Is (π⁺, μ⁺, K⁻) bound?

With rounded mass ratios and Coulomb forces alone, (π⁺, μ⁺, K⁻) has masses 4/3, 1 and 14/3 and charges 1, 1 and −1. In the 3D continuum (ħ = 1),
H = 3p₁²/8 + p₂²/2 + 3p₃²/28 + 1/r₁₂ − 1/r₁₃ − 1/r₂₃.
E is the bottom of the spectrum at zero total momentum.

Final and intermediate bounds are rounded outwards (lower ones down, upper ones up), with their coefficients rounded in the safe direction and the masses around a fixed centre up. The percentage comes from the printed numbers.

1. The threshold. The atom 13 has reduced mass 28/27 and energy −14/27 and the atom 23 has reduced mass 14/17 and energy −7/17, so binding means E < −14/27 ≈ −0.51852.

2. One exponential. Any state's mean energy bounds E from above. Put r₁₂ = x + y, r₁₃ = x + z, r₂₃ = y + z, with volume r₁₂r₁₃r₂₃ dx dy dz. For the weight exp(−αx − βy − γz), let Π = αβγ. In units of 1/Π³, the overlap (the integral of 1) is 2(α + β + γ)(αβ + αγ + βγ) − 4Π, and the integral of 1/r₁₂ is 2α²β² + (α + β + γ)Π. By parts, ψ = e^(−F) has ⟨p²⟩ = ⟨∇²F⟩/2. Between two exponentials with exponents a, b and a′, b′ at a particle, its p² gives (a + b)(a′ + b′) − (ab′ + a′b)(1 − cos θ), with θ the angle there, and the integral of 1 − cos θ₁ is 4α²(β + γ). Take ψ = exp(−6r₁₃ − r₂₃/2).
ψ² has (α, β, γ) = (12, 1, 13), Π = 156 and overlap 2·26·181 − 4·156 = 8788. 1/r₁₂ gives 2·12² + 4056 = 4344, 1/r₁₃ gives 2·156² + 4056 = 52728 and 1/r₂₃ gives 2·13² + 4056 = 4394.
Then p₁² gives 6·52728 = 316368, p₂² gives (1/2)·4394 = 2197 and p₃² gives 6·52728 + (1/2)·4394 = 318565. The kinetic energy is (3/8)·316368 + (1/2)·2197 + (3/28)·318565 = 4308317/28 and the net attraction is −4344 + 52728 + 4394 = 52778.
Multiplying the exponents by λ gives ⟨H⟩ ≤ 17.5090λ² − 6.00568λ. At λ ≈ 0.1715, E ≤ −6.00568²/(4·17.5090) ≤ −0.51499. That is 0.68% above −14/27.

3. Two exponentials. Take ψ = φ + χ/2, with φ = exp(−12r₁₃ − r₂₃) and χ = exp(r₁₂ − 5r₁₃ − 9r₂₃).
φ² has (α, β, γ) = (24, 2, 26), Π = 1248 and overlap 2·52·724 − 4·1248 = 70304. 1/r₁₂ gives 2·48² + 64896 = 69504, 1/r₁₃ gives 2·624² + 64896 = 843648 and 1/r₂₃ gives 2·52² + 64896 = 70304.
Then p₁² gives 12·843648 = 10123776, p₂² gives 70304 and p₃² gives 12·843648 + 70304 = 10194080. The kinetic energy is (3/8)·10123776 + (1/2)·70304 + (3/28)·10194080 = 34466536/7 and the net attraction is −69504 + 843648 + 70304 = 844448.
φχ has (α, β, γ) = (16, 9, 27), Π = 3888 and overlap 2·52·819 − 4·3888 = 69624. 1/r₁₂ gives 2·144² + 202176 = 243648, 1/r₁₃ gives 2·432² + 202176 = 575424 and 1/r₂₃ gives 2·243² + 202176 = 320274. The three 1 − cos θ give 36864, 13932 and 72900.
Then p₁² gives 48·69624 + 12·36864 = 3784320, p₂² gives 8·69624 + 13932 = 570924 and p₃² gives 182·69624 − 113·72900 = 4433868. The kinetic energy is (3/8)·3784320 + (1/2)·570924 + (3/28)·4433868 = 15257475/7 and the net attraction is −243648 + 575424 + 320274 = 652050.
χ² has (α, β, γ) = (8, 16, 28), Π = 3584 and overlap 2·52·800 − 4·3584 = 68864. 1/r₁₂ gives 2·128² + 186368 = 219136, 1/r₁₃ gives 2·224² + 186368 = 286720 and 1/r₂₃ gives 2·448² + 186368 = 587776.
Then p₁² gives −219136 + 5·286720 = 1214464, p₂² gives −219136 + 9·587776 = 5070848 and p₃² gives 5·286720 + 9·587776 = 6723584. The kinetic energy is (3/8)·1214464 + (1/2)·5070848 + (3/28)·6723584 = 3711232 and the net attraction is −219136 + 286720 + 587776 = 655360.
Relative to φ², the other two have the weights (26/81)³ ≈ 0.03307234 and (1/4)·(39/112)³ ≈ 0.01055552. The sums are about 73333.5 for the norm, 5035050 for the kinetic energy and 872930 for the attraction.
Multiplying the exponents by λ gives ⟨H⟩ ≤ 68.6597λ² − 11.9035λ. At λ ≈ 0.08668, E ≤ −11.9035²/(4·68.6597) ≤ −0.51592.

4. Bazley's lower bound. Since p₃² = (p₁ + p₂)² = 0.426p₁² − 213p₂²/287 + (500/287)(0.574p₁ + p₂)², the kinetic energy is at least that of masses 1.19 and 1.19 around a fixed centre. Without 1/r₁₂ the ground state is exp(−1.19r₁₃ − 1.19r₂₃), at −0.595 − 0.595 = −1.19, and the next level is 0.44625 higher. The bare ground state has ⟨r₁₂⟩ = 35/(16·1.19) = 125/68, so by Cauchy–Schwarz 1/r₁₂ is at least 1/(125/68) times its projector. That lifts this one state and leaves the next level where it is.
E ≥ −1.19 + min(1/(125/68), 0.44625) = −0.74375.

Result: −0.74375 ≤ E ≤ −14/27, the threshold itself. The trial states reach only −0.51592, so they fail to prove binding. Their failure doesn't prove its absence.